Effective mass along ∇x from the ground state's density, in a hexagonal lattice with plane group p3

In the infinite continuum, H = −∇² + (∇²√ρ)/√ρ has ground state √ρ, where

ρ = 1 + 0.15 C₁ + 0.15 C₂
C₁ = sin x − sin y − sin(x − y)
C₂ = cos(3x − y) + cos(2x − 3y) + cos(x + 2y)

The coordinates are the phases of the reciprocal basis vectors, in which ∇² = ∂x² + ∂x∂y + ∂y². For small k along ∇x the lowest band is φ|k|². Bound φ = m/m*, which is also a mean-field condensate's superfluid fraction at this density.

Bounds are rounded outwards (lower ones down, upper ones up). Percentages come from the printed numbers.

For periodic u, the state √ρ exp(iκ(x + u)) has energy κ²J, where J = ⟨ρ|∇(x + u)|²⟩ is a mean over the cell. The best u is exact to order κ², so φ = min J. Subdividing the cell proves 0.38 ≤ ρ ≤ 1.67, so φ ≥ 0.38. By Cauchy–Schwarz, any conserved current also gives a lower bound. A uniform one gives φ ≥ 1/⟨1/ρ⟩ ≥ 0.92. At fixed x, ρ averages to 1 + 0.15 sin x, so the best u(x) gives the harmonic mean of that, φ ≤ 0.989.

Any u has a residual r = ∇·ρ∇(x + u), and correcting it would lower J by exactly ⟨r (−∇·ρ∇)⁻¹ r⟩. Replacing ρ there by its extremes puts the minimum between J − R/0.38 and J − R/1.67, where R = ⟨r (−∇²)⁻¹ r⟩. These 35 waves are needed, with −∇²f = tf:

wave | t | mean square
f₁ = cos x | 1 | 1/2
f₂ = cos(x − y) | 1 | 1/2
f₃ = cos y | 1 | 1/2
f₄ = sin(3x − y) | 7 | 1/2
f₅ = sin(2x − 3y) | 7 | 1/2
f₆ = sin(x + 2y) | 7 | 1/2
f₇ = sin x | 1 | 1/2
f₈ = sin(x − y) | 1 | 1/2
f₉ = sin y | 1 | 1/2
f₁₀ = cos(2x − y) | 3 | 1/2
f₁₁ = sin(2x − y) | 3 | 1/2
f₁₂ = cos(x + y) | 3 | 1/2
f₁₃ = sin(x + y) | 3 | 1/2
f₁₄ = cos(x − 2y) | 3 | 1/2
f₁₅ = sin(x − 2y) | 3 | 1/2
f₁₆ = cos 2x | 4 | 1/2
f₁₇ = sin 2x | 4 | 1/2
f₁₈ = sin(2x − 2y) | 4 | 1/2
f₁₉ = cos 2y | 4 | 1/2
f₂₀ = cos(3x − 2y) | 7 | 1/2
f₂₁ = cos(2x + y) | 7 | 1/2
f₂₂ = cos(x − 3y) | 7 | 1/2
f₂₃ = cos 3x | 9 | 1/2
f₂₄ = cos(3x − 3y) | 9 | 1/2
f₂₅ = cos 3y | 9 | 1/2
f₂₆ = cos(4x − 2y) | 12 | 1/2
f₂₇ = cos(2x + 2y) | 12 | 1/2
f₂₈ = cos(4x − y) | 13 | 1/2
f₂₉ = cos(3x − 4y) | 13 | 1/2
f₃₀ = cos(x + 3y) | 13 | 1/2
f₃₁ = sin(5x − 4y) | 21 | 1/2
f₃₂ = sin(4x + y) | 21 | 1/2
f₃₃ = sin(x − 5y) | 21 | 1/2
f₃₄ = sin(6x − 2y) | 28 | 1/2
f₃₅ = sin(2x + 4y) | 28 | 1/2

∇x·∇C₁ = f₁ − 0.5 f₂ − 0.5 f₃ and ∇x·∇C₂ = −2.5 f₄ − 0.5 f₅ − 2 f₆. So u = 0 has r = 0.15 f₁ − 0.075 f₂ − 0.075 f₃ − 0.375 f₄ − 0.075 f₅ − 0.3 f₆ and R = 0.15²×(1/2)/1 + 0.075²×(1/2)/1 + 0.075²×(1/2)/1 + 0.375²×(1/2)/7 + 0.075²×(1/2)/7 + 0.3²×(1/2)/7 ≈ 0.03375, giving 0.911 ≤ φ ≤ 0.980, which gains nothing from below. Next vary u in f₁, f₂, f₄ and f₆.

−∇·(C₁∇f₁) = (1/4) f₈ + (1/4) f₉ − (3/4) f₁₁ − (3/4) f₁₃ + f₁₇
−∇·(C₂∇f₁) = −(3/4) f₁₀ − (1/2) f₁₉ + (1/4) f₂₂ + (3/4) f₂₄ + (3/2) f₂₇ + (7/4) f₂₈
−∇·(C₁∇f₂) = −(1/4) f₇ + (1/4) f₉ + (3/4) f₁₁ + (3/4) f₁₅ − f₁₈
−∇·(C₂∇f₂) = −(3/4) f₁₄ − (1/2) f₁₆ + (1/4) f₂₁ + (3/4) f₂₅ + (3/2) f₂₆ + (7/4) f₂₉
−∇·(C₁∇f₄) = (9/4) f₁₀ − (5/2) f₁₆ − (13/4) f₂₀ + (15/4) f₂₃ + (9/2) f₂₆ − (19/4) f₂₈
−∇·(C₂∇f₄) = (7/4) f₅ + (7/4) f₆ + (21/4) f₃₁ + (21/4) f₃₂ + 7 f₃₄
−∇·(C₁∇f₆) = −(9/4) f₁₂ + (5/2) f₁₉ + (13/4) f₂₁ − (15/4) f₂₅ − (9/2) f₂₇ + (19/4) f₃₀
−∇·(C₂∇f₆) = (7/4) f₄ − (7/4) f₅ + (21/4) f₃₂ − (21/4) f₃₃ + 7 f₃₅

With coefficients c₁, c₂, c₄ and c₆, J = 1 − 0.15 c₁ + 0.075 c₂ + 0.375 c₄ + 0.3 c₆ + 0.5 c₁² + 0.5 c₂² + 3.5 c₄² + 0.2625 c₄c₆ + 3.5 c₆². Near its minimum, u = 0.15 f₁ − 0.07 f₂ − 0.05 f₄ − 0.04 f₆ has J ≈ 0.97008 and
r = −0.005 f₂ − 0.075 f₃ − 0.0145 f₄ − 0.072375 f₅ − 0.006875 f₆ − 0.002625 f₇ − 0.005625 f₈ − 0.003 f₉ + 0.03375 f₁₀ + 0.02475 f₁₁ − 0.0135 f₁₂ + 0.016875 f₁₃ − 0.007875 f₁₄ + 0.007875 f₁₅ − 0.024 f₁₆ − 0.0225 f₁₇ − 0.0105 f₁₈ + 0.02625 f₁₉ − 0.024375 f₂₀ + 0.022125 f₂₁ − 0.005625 f₂₂ + 0.028125 f₂₃ − 0.016875 f₂₄ − 0.014625 f₂₅ + 0.0495 f₂₆ − 0.06075 f₂₇ − 0.075 f₂₈ + 0.018375 f₂₉ + 0.0285 f₃₀ + 0.039375 f₃₁ + 0.070875 f₃₂ − 0.0315 f₃₃ + 0.0525 f₃₄ + 0.042 f₃₅.
Then R ≈ 0.00480 (its largest parts being 59% from f₃, 7.8% from f₅ and 4.5% from f₂₈), so 0.9574 ≤ φ ≤ 0.9673. The best u has the symmetry of ∇x·∇ρ, and all such waves up to a cutoff give:

symmetrized waves in u | J ≤ | φ ≥ | φ ≤ | width/(1 − φ) | time
30 with t ≤ 7 | 0.9659 | 0.9629 | 0.9652 | 6.5% | 1 ms
72 with t ≤ 19 | 0.96505 | 0.96410 | 0.96483 | 2.1% | 1 ms
162 with t ≤ 43 | 0.964676 | 0.964653 | 0.964671 | 0.051% | 2 ms
336 with t ≤ 91 | 0.96466637 | 0.96466619 | 0.96466633 | 0.00040% | 6 ms

So 1.03662786 ≤ m*/m ≤ 1.03662802. Second order in ρ − 1 gives 1 − 0.03375, which is provably too high, by about 4.5% of 1 − φ.

Changing the modulation gives:

ρ | second order | certified φ
1 + 0.075 C₁ + 0.075 C₂ | 0.9916 | [0.9915, 0.9916]
1 − 0.075 C₁ − 0.075 C₂ | 0.9916 | [0.9913, 0.9914]
1 + 0.15 C₂ | 0.9831 | [0.9834, 0.9835]
1 + 0.15 C₁ | 0.9831 | [0.9827, 0.9828]